Ground state of 11 particles with the Yukawa repulsion exp(−r)/r in a 2D harmonic trap

11 identical classical particles move in 2 dimensions, each with the energy U = ρ²/2 at distance ρ from the centre. Each of the 55 pairs adds v = exp(−r)/r, with r the straight-line distance. Enclose the lowest energy E₀ over all configurations.

Bounds, including the cost of any other n, are rounded outwards (lower ones down, upper ones up). Gaps come from the printed bounds.

The tangent in r² at r = 1.75 gives v ≥ 0.23583 − 0.044584r² (rounded outwards). As Σ_pairs r² ≤ 11 Σρ², each particle is left with U − 0.490424ρ² ≥ 0, and E₀ ≥ 12.97. A regular 11-gon at ρ = 1.36 has the distances 0.766, 1.471, 2.056, 2.474, 2.692. Unrounded, they give v = 0.606, 0.156, 0.0623, 0.0340, 0.0252, with U = 0.9248, so E₀ ≤ 19.90.

The best of 600 numerical descents (one mirror line), with its particles grouped by ρ, and with distances and energies from the unrounded positions:
particles | ρ | azimuths φ (°) | nearest r | ΣU | Σv within
3 | 0.573 | 54 172 293 | 0.98 to 1 | 0.49299 | 1.11947
8 | 1.4 to 1.58 | 0 45 91 135 181 226 269 316 | 1.02 to 1.1 | 9.01305 | 2.90167
Pairs between rows add 4.20336. The total, verified and rounded up, gives E₀ ≤ 17.7306.

Let K(x, x′) = Σ_m K_m(ρ, ρ′) cos m(φ − φ′). If each K_m is a positive semidefinite form in a few functions of ρ, then Σ_ij K, with i = j included, is a sum of squares. Subtracting it and sharing the one-body terms among the pairs gives E₀ ≥ 55 min [v − 2K(x, x′) + W(x) + W(x′)] with W = [U − K(x, x)]/10. With functions adapted to the trial configuration above, a semidefinite program picks K at sampled positions, and the minimum is then bounded rigorously on small cells, and far out by the growth of U. Its dual, the relaxed optimum, is a pair distribution that no configuration need have. The table gives its (uncertified) particle count and mean ρ in zones cut midway between the rows above. Gaps are relative to 11a|v′(a)| = 7.63, with a = 1.04 the median nearest distance.
functions for m = 0, 1, … | relaxed optimum | lower bound | gap | seconds
3 1 1 | 6 at 0.76, 5 at 1.53 | 14.51 | 42% | 4.0
4 2 1 1 1 | 0.46 at 0.72, 10.54 at 1.2 | 16.26 | 19% | 4.8
5 3 3 2 2 1 1 | 3.23 at 0.62, 7.77 at 1.5 | 17.6505 | 1.0% | 4.7
6 5 4 4 3 3 2 2 1 1 1 | 3 at 0.57, 8 at 1.5 | 17.7243 | 0.083% | 5.9
8 6 6 5 5 5 4 4 3 3 2 2 2 1 1 1 | 2.99 at 0.57, 8.01 at 1.5 | 17.7260 | 0.060% | 8.8

A harmonic costs nothing on a thin ring where its own sum vanishes. On the trial's largest row, the unrounded angles give Σ_ij cos m(φ − φ′) = 0.0002, 0.0007, 0.04, 0.0001, 0.12, 0.01, 0.01, 63.34, 0.01, 0.02, 0.61, 0.001, 0.77, 0.02 for m = 1 to 14. Most of the best kernel's gap of 0.0046 is lost in passing from sampled positions to whole cells.

The number n of particles with ρ < 1 is 3 in the trial and 2.99 in the best kernel's relaxed optimum. Once n is fixed, pairs with two, one or no particles there can have separate minima. For n = 3 a new kernel gives 3 × 0.3253209 + 24 × 0.3225326 + 28 × 0.3218118 ≥ 17.7274. One more kernel is made for n = 0 to 2 together and one for n = 4 to 11 together (26 s in all), and each n takes the best bound from any kernel, the earlier ones included:
n | E, at least
0 | 18.0029
1 | 17.9206
2 | 17.8169
3 | 17.7274
4 | 17.7890
5 | 17.8732
6 to 11 | 17.9552
Every ground state thus has n = 3, and any other n costs at least 0.058 more. In all, 17.7274 ≤ E₀ ≤ 17.7306, a gap of 0.042% against the tangent's 62%.